Lowest level of a polyomino of 18 squares with free, attractive and repulsive walls

· · A · ·
B C D E F
G H I J ·
K L M N ·
O · P Q R

In the union of these 18 unit squares, a particle has the energy ∫|∇ψ|² + ∮αψ², so that ∂ψ/∂n + αψ = 0 on the boundary. Here α = 0.5 along the right of O and the bottom of O; α = −0.5 along the top of BC, the right of A and the top of EF; and α = 0 (free, or Neumann) on every other wall. Bound the lowest eigenvalue λ, in the continuum, and decide its sign. Which shared edges matter most to the lower bound?

Bounds are rounded outwards (lower ones down, upper ones up). Gaps and losses come from the printed numbers.

A constant ψ gives λ ≤ (0.5×2 − 0.5×5)/18 = −1/12. Along a straight run of squares, the energy per unit probability is at least the lowest level of an interval with the same length and end coefficients.

direction | runs | length | α at the ends | level ≥
along x | A | 1 | −0.5, 0 | −0.5956
along x | BCDEF | 5 | 0, 0 | 0
along x | GHIJ, KLMN | 4 | 0, 0 | 0
along x | O | 1 | 0, 0.5 | 0.4267
along x | PQR | 3 | 0, 0 | 0
along y | ADIMP | 5 | 0, 0 | 0
along y | BGKO | 4 | −0.5, 0.5 | −0.25
along y | CHL | 3 | −0.5, 0 | −0.2923
along y | EJNQ | 4 | −0.5, 0 | −0.2667
along y | F | 1 | −0.5, 0 | −0.5956
along y | R | 1 | 0, 0 | 0

No square's two runs are cheaper than A's, so slicing gives λ ≥ −0.5956.

From above, try a piecewise bilinear ψ with these corner values:

 ·  · 13 17  ·  ·
12 12 12 15 19 20
 7  7  8  9 12 16
 5  5  5  6  6  ·
 3  3  4  4  3  3
 2  1  3  3  3  3

Summed over A to R, ∫|∇ψ|² = (88 + 150 + 124 + 178 + 328 + 228 + 24 + 40 + 60 + 144 + 24 + 16 + 16 + 40 + 16 + 6 + 4 + 0)/6 = 743/3 and ∫ψ² = (7354 + 3324 + 3484 + 4444 + 6970 + 10212 + 1308 + 1426 + 1794 + 2520 + 588 + 658 + 820 + 832 + 190 + 444 + 382 + 324)/36 = 23537/18. The integral of ψ² is 1215 where α = −0.5 and 20/3 where α = 0.5. So λ ≤ −6417/23537 ≤ −0.2726.

Hersch's method gives each shared edge its own number p, and adds p∫ψ² over that edge to the energy on one side and −p∫ψ² on the other, which changes nothing in total. Each square then separates into intervals with these Robin coefficients at their ends (α at walls), and λ is at least the lowest square's level. The table gives each interval's two coefficients and its ground state, with rounded constants and coordinates measured within the square, and adds up the exact levels, each rounded down.

square | x ends: ground state | y ends: ground state | level ≥
A | (0, −0.5): cosh(0.772x) | (0.329, 0): cos(0.544(1−y)) | −0.5956 + 0.2958 = −0.2998
B | (0, −0.038): cosh(0.196x) | (0.481, −0.5): cosh(0.511y + 1.7) | −0.0385 − 0.2612 = −0.2997
C | (0.038, −0.056): cosh(0.142x + 0.27) | (0.45, −0.5): cosh(0.529y + 1.3) | −0.0203 − 0.2796 = −0.2999
D | (0.056, −0.306): cosh(0.539x + 0.10) | (0.476, −0.329): sinh(0.0957y + 0.20) | −0.2910 − 0.0092 = −0.3002
E | (0.306, −0.329): cosh(0.353x + 1.3) | (0.633, −0.5): sinh(0.419y + 0.80) | −0.1247 − 0.1758 = −0.3005
F | (0.329, 0): cos(0.544(1−x)) | (0, −0.5): cosh(0.772y) | 0.2958 − 0.5956 = −0.2998
G | (0, −0.053): cosh(0.232x) | (0.457, −0.481): cosh(0.496y + 1.6) | −0.0540 − 0.2458 = −0.2998
H | (0.053, −0.128): cosh(0.290x + 0.19) | (0.428, −0.45): cosh(0.465y + 1.6) | −0.0839 − 0.2162 = −0.3001
I | (0.128, −0.165): cosh(0.243x + 0.59) | (0.452, −0.476): cosh(0.491y + 1.6) | −0.0589 − 0.2411 = −0.3000
J | (0.165, 0): cos(0.395(1−x)) | (0.525, −0.633): cosh(0.675y + 1.0) | 0.1563 − 0.4563 = −0.3000
K | (0, −0.246): cosh(0.517x) | (0.775, −0.457): sinh(0.181y + 0.24) | −0.2676 − 0.0328 = −0.3004
L | (0.246, −0.028): cos(0.443x − 0.51) | (0, −0.428): cosh(0.705y) | 0.1966 − 0.4967 = −0.3001
M | (0.028, −0.032): cosh(0.0700x + 0.42) | (0.311, −0.452): cosh(0.543y + 0.65) | −0.0050 − 0.2952 = −0.3002
N | (0.032, 0): cos(0.178(1−x)) | (0.429, −0.525): cosh(0.576y + 0.96) | 0.0316 − 0.3317 = −0.3001
O | (0, 0.5): cos(0.653x) | (0.5, −0.775): cosh(0.852y + 0.67) | 0.4267 − 0.7261 = −0.2994
P | (0, 0.047): cos(0.215x) | (0, −0.311): cosh(0.588y) | 0.0462 − 0.3461 = −0.2999
Q | (−0.047, 0.273): cos(0.445x + 0.11) | (0, −0.429): cosh(0.706y) | 0.1980 − 0.4980 = −0.3000
R | (−0.273, 0): cosh(0.547(1−x)) | (0, 0): 1 | −0.2998

Hence λ ≥ −0.3005, set by E. Subdividing tightens this. Each row below uses the optimal p on its grid for the lower bound, and Rayleigh–Ritz with piecewise biquadratic functions for the upper one. The best trial state's kinetic energy is 0.215. Graded parts grow as 1:3:5:… from both ends.

parts per side | numbers p | functions | lower | upper | gap/kinetic energy | time
1 | 24 | 97 | −0.2999 | −0.2940 | 2.7% | 9 ms
2 equal | 120 | 337 | −0.2972 | −0.2947 | 1.2% | 20 ms
4 graded | 528 | 1249 | −0.29576 | −0.29507 | 0.32% | 50 ms
8 graded | 2208 | 4801 | −0.29533 | −0.29514 | 0.088% | 0.2 s
16 graded | 9024 | 18817 | −0.295200 | −0.295153 | 0.022% | 0.8 s

The attraction pulls λ below zero, which the constant trial state is the first to prove.

The undivided squares give −0.2999 with optimal p. Here one edge at a time is held at p = 0, a plain Neumann cut, and the others are re-optimized.

edge | size of its best p | λ ≥ | loss
A–D or E–F | 0.33 | −0.5956 | 0.2957
E–J | 0.63 | −0.3635 | 0.0636
D–E | 0.31 | −0.3403 | 0.0404
B–G | 0.48 | −0.3236 | 0.0237
D–I | 0.48 | −0.3170 | 0.0171
J–N | 0.53 | −0.3125 | 0.0126
C–H | 0.45 | −0.3122 | 0.0123
K–O | 0.78 | −0.3067 | 0.0068
G–K | 0.46 | −0.3060 | 0.0061
I–M | 0.45 | −0.3058 | 0.0059
H–L | 0.43 | −0.3042 | 0.0043
N–Q | 0.43 | −0.3031 | 0.0032
Q–R | 0.27 | −0.3020 | 0.0021
M–P | 0.31 | −0.3017 | 0.0018

No other edge costs more than the last row. The largest p, 0.78 at K–O, isn't the most needed: its two squares hold 1.3% of the best trial state, and those of A–D hold 25%.